A sum of squares for free fermions on a square with a triangular roof

The c are fermion operators, and n = c†c. There are N particles. Enclose the lowest eigenvalue E₀ of
  (a) H = n₃ + n₄ − (c†₁c₂ + c†₁c₄ + c†₁c₅ + c†₂c₃ + c†₂c₅ + c†₃c₄ + h.c.); N = 2
  (b) H = −n₃ − n₄ + (c†₁c₂ − c†₁c₄ − 2c†₁c₅ − c†₂c₃ − 2c†₂c₅ + c†₃c₄ + h.c.); N = 2

Bounds are rounded outwards (lower ones down, upper ones up). Unless stated otherwise, percentages come from the rounded numbers as printed.

(a) The aim is to write the energy as a constant plus squares A†A, whose means cannot be negative. H is unchanged by complex conjugation and the site permutation (1 2)(3 4). Average the ground state over the group that these generate, and write ≃ between operators that then have equal means. Then H ≃ 2n₃ − 2c†₁c₂ − 4c†₁c₄ − 4c†₁c₅ − 2c†₃c₄. Take
  A₁ = c₁ − c₂
    A₁†A₁ = n₁ + n₂ − (c†₁c₂ + h.c.) ≃ 2n₁ − 2c†₁c₂
  A₂ = 9c₁ + 5c₃ − 11c₄ − 6c₅
    A₂†A₂ = 81n₁ + 25n₃ + 121n₄ + 36n₅ + (45c†₁c₃ − 99c†₁c₄ − 54c†₁c₅ − 55c†₃c₄ − 30c†₃c₅ + 66c†₄c₅ + h.c.) ≃ 81n₁ + 146n₃ + 36n₅ + 90c†₁c₃ − 198c†₁c₄ − 108c†₁c₅ − 110c†₃c₄ + 72c†₃c₅
  A₃ = 8c†₁ + 7c†₂ + 3c†₃ + 3c†₄ + 6c†₅
    A₃†A₃ = 167 − 64n₁ − 49n₂ − 9n₃ − 9n₄ − 36n₅ − (56c†₁c₂ + 24c†₁c₃ + 24c†₁c₄ + 48c†₁c₅ + 21c†₂c₃ + 21c†₂c₄ + 42c†₂c₅ + 9c†₃c₄ + 18c†₃c₅ + 18c†₄c₅ + h.c.) ≃ 167 − 113n₁ − 18n₃ − 36n₅ − 112c†₁c₂ − 90c†₁c₃ − 90c†₁c₄ − 180c†₁c₅ − 18c†₃c₄ − 72c†₃c₅
Let W = 16A₁†A₁ + A₂†A₂ + A₃†A₃, and compare it with the energy term by term:
operator | coefficient in W | in 72H
c†₁c₂ | 16·(−2) − 112 = −144 | −144
c†₁c₄ | −198 − 90 = −288 | −288
c†₁c₅ | −108 − 180 = −288 | −288
c†₃c₄ | −110 − 18 = −128 | −144
n₃ | 146 − 18 = 128 | 144
n₁ | 16·2 + 81 − 113 = 0 | 0
c†₁c₃ | 90 − 90 = 0 | 0
c†₃c₅ | 72 − 72 = 0 | 0
n₅ | 36 − 36 = 0 | 0
1 | 167 | 0
So 72H ≃ W − 167 + 16n₃ − 16c†₃c₄. As ⟨W⟩ ≥ 0 and products of n's have means in [0, 1] and the other terms in [−½, ½], E₀ ≥ (−167 − 8)/72 = −175/72 ≥ −2.4306.

For an upper bound, take the state (unnormalized; a ket lists its sites' occupations, and its own creation operators stand in the order of those sites):
  3|10100⟩ + 3|10010⟩ − 3|10001⟩ + 3|01100⟩ + 3|01010⟩ − 3|01001⟩ − 4|00101⟩ − 4|00011⟩ on sites 1, 2, 3, 4 and 5, with ⟨c†₁c₂⟩ = 27/86, ⟨c†₁c₄⟩ = ⟨c†₂c₃⟩ = 6/43, ⟨c†₁c₅⟩ = ⟨c†₂c₅⟩ = 12/43, ⟨c†₃c₄⟩ = ⟨n₃⟩ = ⟨n₄⟩ = 17/43
This gives −2·(27/86) − 4·(6/43) − 4·(12/43) − 2·(17/43) = −133/43 from the hopping and 2·(17/43) = 34/43 from the site terms. So ⟨H⟩ = −99/43 ≤ −2.3023.

Hence −2.4306 ≤ E₀ ≤ −2.3023, a gap of 4.1% of the energy that the trial state gains by hopping (3.093). Numerically (uncertified) E₀ ≈ −2.3028, so the lower bound has over 99% of the slack. Of the unrounded lower bound's slack in the ground state, in shares rounded to add up, the squares in turn hold 0%, 5%, 8%, and the leftover terms 87%.

(b) Average as before. Then H ≃ −2n₃ + 2c†₁c₂ − 4c†₁c₄ − 8c†₁c₅ + 2c†₃c₄. Take
  A₁ = 4c₁ + 4c₂ − 5c₅
    A₁†A₁ = 16n₁ + 16n₂ + 25n₅ + (16c†₁c₂ − 20c†₁c₅ − 20c†₂c₅ + h.c.) ≃ 32n₁ + 25n₅ + 32c†₁c₂ − 80c†₁c₅
  A₂ = 4c₁ − 12c₂ + 15c₃ + 5c₄
    A₂†A₂ = 16n₁ + 144n₂ + 225n₃ + 25n₄ − (48c†₁c₂ − 60c†₁c₃ − 20c†₁c₄ + 180c†₂c₃ + 60c†₂c₄ − 75c†₃c₄ + h.c.) ≃ 160n₁ + 250n₃ − 96c†₁c₂ − 320c†₁c₄ + 150c†₃c₄
  A₃ = c†₁
    A₃†A₃ = 1 − n₁
  (Σn − 2) ≃ −2 + 2n₁ + 2n₃ + n₅, whose mean is 0
Let W = 8A₁†A₁ + A₂†A₂ + 6A₃†A₃ − 205(Σn − 2):
operator | in W | in 80H
c†₁c₂ | 8·32 − 96 = 160 | 160
c†₁c₄ | −320 | −320
c†₁c₅ | 8·(−80) = −640 | −640
c†₃c₄ | 150 | 160
n₃ | 250 − 205·2 = −160 | −160
n₁ | 8·32 + 160 + 6·(−1) − 205·2 = 0 | 0
n₅ | 8·25 − 205 = −5 | 0
1 | 6 − 205·(−2) = 416 | 0
So 80H ≃ W − 416 + 5n₅ + 10c†₃c₄. Thus E₀ ≥ (−416 − 5)/80 = −5.2625.

For an upper bound, take the state:
  5|11000⟩ + 5|10100⟩ − 3|10010⟩ + 4|10001⟩ + 3|01100⟩ − 5|01010⟩ − 4|01001⟩ − 3|00110⟩ − 6|00101⟩ + 6|00011⟩ on sites 1, 2, 3, 4 and 5, with ⟨c†₁c₂⟩ = 7/103, ⟨c†₁c₄⟩ = ⟨c†₂c₃⟩ = 32/103, ⟨c†₁c₅⟩ = ⟨c†₂c₅⟩ = 34/103, ⟨c†₃c₄⟩ = −33/103, ⟨n₃⟩ = ⟨n₄⟩ = 79/206
This gives 2·(7/103) − 4·(32/103) − 8·(34/103) + 2·(−33/103) = −452/103 from the hopping and −2·(79/206) = −79/103 from the site terms. So ⟨H⟩ = −531/103 ≤ −5.1553.

Hence −5.2625 ≤ E₀ ≤ −5.1553, a gap of 2.4% of the energy that the trial state gains by hopping (4.388). Numerically E₀ ≈ −5.1594, so the lower bound has 96% of the slack. The squares hold under 1%, under 1%, 48%, and the leftover terms 52%.